Cutting a 15-site piece of the square lattice into fragments: lower bounds in the Hubbard model

The sites, with one orbital each, lie on a square grid:

 1   2
 3   4   5   6
     7   8   9  10
        11  12  13
        14  15

The 20 nearest-neighbour bonds are 1–2, 3–4–5–6, 7–8–9–10, 11–12–13, 14–15, 1–3, 2–4, 4–7, 5–8, 6–9, 8–11, 9–12, 10–13, 11–14 and 12–15. The Hamiltonian is H = −t Σ hᵢⱼ + U Σ nᵢ↑nᵢ↓, where hᵢⱼ = Σσ (c†ᵢσ cⱼσ + h.c.) hops along a bond. Here t = 1 and U = 4, so energies are in units of t.

We bound E₀, the lowest energy of this finite lattice model with 14 electrons, using interacting pieces of at most six sites.

Bounds are rounded outwards (lower ones down, upper ones up), unless marked “about”. Gaps and percentages come from the printed numbers.

From above, the best determinant found, which breaks spin symmetry with |n↑ − n↓| up to 0.80, gives −9.319 and a matrix-product state of bond dimension 200 gives E₀ ≤ −10.740, with a hopping energy of −15.7. For a lower bound, put xᵢ = nᵢ − 1 and qᵢ = xᵢ²/2. Since Σxᵢ = −1, the on-site terms equal 4Σqᵢ − 2, and any multiple μ(Σxᵢ + 1) can be subtracted. If H is cut into pieces, E₀ is at least the sum of their lowest eigenvalues, each taken over all electron numbers N and spins S (Anderson's bound).

Start with the bonds. Each term is shared equally among those of the 20 pieces that contain it. Here μ = −2.4, which leaves a constant of 0.4. Like pieces share a row.

piece | how many | N, S | energy ≥
−h₁₂ + 2(q₁ + q₂) + 1.2(x₁ + x₂) | 4 | 2, 0 | −1.237
−h₂₄ + 2q₂ + q₄ + 1.2x₂ + 0.6x₄ | 8 | 2, 0 | −1.427
−h₄₅ + q₄ + (4/3)q₅ + 0.6x₄ + 0.8x₅ | 4 | 2, 0 | −1.506
−h₅₆ + (4/3)q₅ + 2q₆ + 0.8x₅ + 1.2x₆ | 2 | 2, 0 | −1.350
−h₈₉ + q₈ + q₉ + 0.6(x₈ + x₉) | 2 | 2, 0 | −1.562

So E₀ ≥ 0.4 − 4×1.237 − 8×1.427 − 4×1.506 − 2×1.350 − 2×1.562 = −27.812. The pieces' ground states disagree: ⟨q₂⟩ is 0.138 in {1, 2} but 0.173 in {2, 4} (the symmetry-averaged trial state has 0.085). Moving a little of a term to the piece where it contributes the higher energy raises the sum.

The next table tunes the shares, then adds a free-electron piece that spans the whole graph (its minimum is −Σ|one-electron levels|), and then lets overlapping pieces trade terms Sᵢ·Sⱼ, xᵢxⱼ and longer hops that cancel in the sum. Each entry has its own tuned μ.

pieces | how many | sites in each | equal | tuned | free piece | trades | gap/hopping energy | seconds
bonds | 20 | 2 | −27.76 | −27.44 | −17.20 | −17.20 | 41% | 2.2
stars (a site and its neighbours) | 15 | 3–5 | −16.60 | −14.66 | −14.47 | −14.16 | 22% | 4.9
connected triples | 39 | 3 | −19.84 | −18.61 | −15.72 | −15.46 | 30% | 9.1
squares | 6 | 4 | −14.13 | −13.56 | −13.49 | −13.46 | 17% | 1.3
connected sets of four | 74 | 4 | −19.15 | −13.37 | −13.36 | −13.05 | 15% | 180
fused squares (joined in pairs where they share a bond) | 5 | 4–6 | −13.80 | −12.64 | −12.64 | −12.59 | 12% | 17

For the fused squares, the three steps remove 38%, 0% and 2% of the equal shares' gap. Without the free piece, the tuned bonds do worse than simply dropping U, which gives about −19.30.

Here is a whole certificate on the fused squares, with the shares from the column “tuned” rounded. Here μ = −1.1, which leaves a constant of −0.9. One piece is left with no terms. A piece's slack is its mean in the trial state less its bound.

piece | copies | N, S | energy ≥ | slack
−(h₁₂ + h₁₃ + h₂₄ + h₃₄) + 4(q₁ + q₂ + q₃) + 1.3q₄ + 1.1(x₁ + x₂ + x₃) + 0.6x₄ | 1 | 4, 0 | −2.352 | 0.226
−(h₄₅ + h₄₇ + h₅₆ + h₅₈ + h₆₉ + h₇₈) − 0.6h₈₉ + 2.7q₄ + 4(q₅ + q₆ + q₇) + 2q₈ + 1.9q₉ + 0.5x₄ + 1.1(x₅ + x₆ + x₇) + 0.4x₈ + 0.6x₉ | 1 | 6, 0 | −3.888 | 0.680
−0.2(h₈₉ + h₈,₁₁ + h₁₁,₁₂) − (h₉,₁₀ + h₁₀,₁₃ + h₁₂,₁₃) − 0.8h₉,₁₂ + 0.6q₈ + 1.7q₉ + 4(q₁₀ + q₁₃) + 0.5q₁₁ + 1.9q₁₂ + 0.2(x₈ + x₁₁) + 0.4x₉ + 1.1(x₁₀ + x₁₃) + 0.6x₁₂ | 1 | 6, 0 | −2.635 | 0.511
−0.2(h₈₉ + h₉,₁₂) − 0.8(h₈,₁₁ + h₁₁,₁₂) − (h₁₁,₁₄ + h₁₂,₁₅ + h₁₄,₁₅) + 1.4q₈ + 0.4q₉ + 3.5q₁₁ + 2.1q₁₂ + 4(q₁₄ + q₁₅) + 0.5(x₈ + x₁₂) + 0.1x₉ + 0.9x₁₁ + 1.1(x₁₄ + x₁₅) | 1 | 6, 0 | −2.901 | 0.518

So E₀ ≥ −0.9 − 2.352 − 3.888 − 2.635 − 2.901 = −12.676. The slacks add up to 1.935, which is this certificate's gap up to rounding, and 35% of that lies in the piece on {4, 5, 6, 7, 8, 9}. The best entry in the table of all the cuts gives −12.59 ≤ E₀ ≤ −10.740.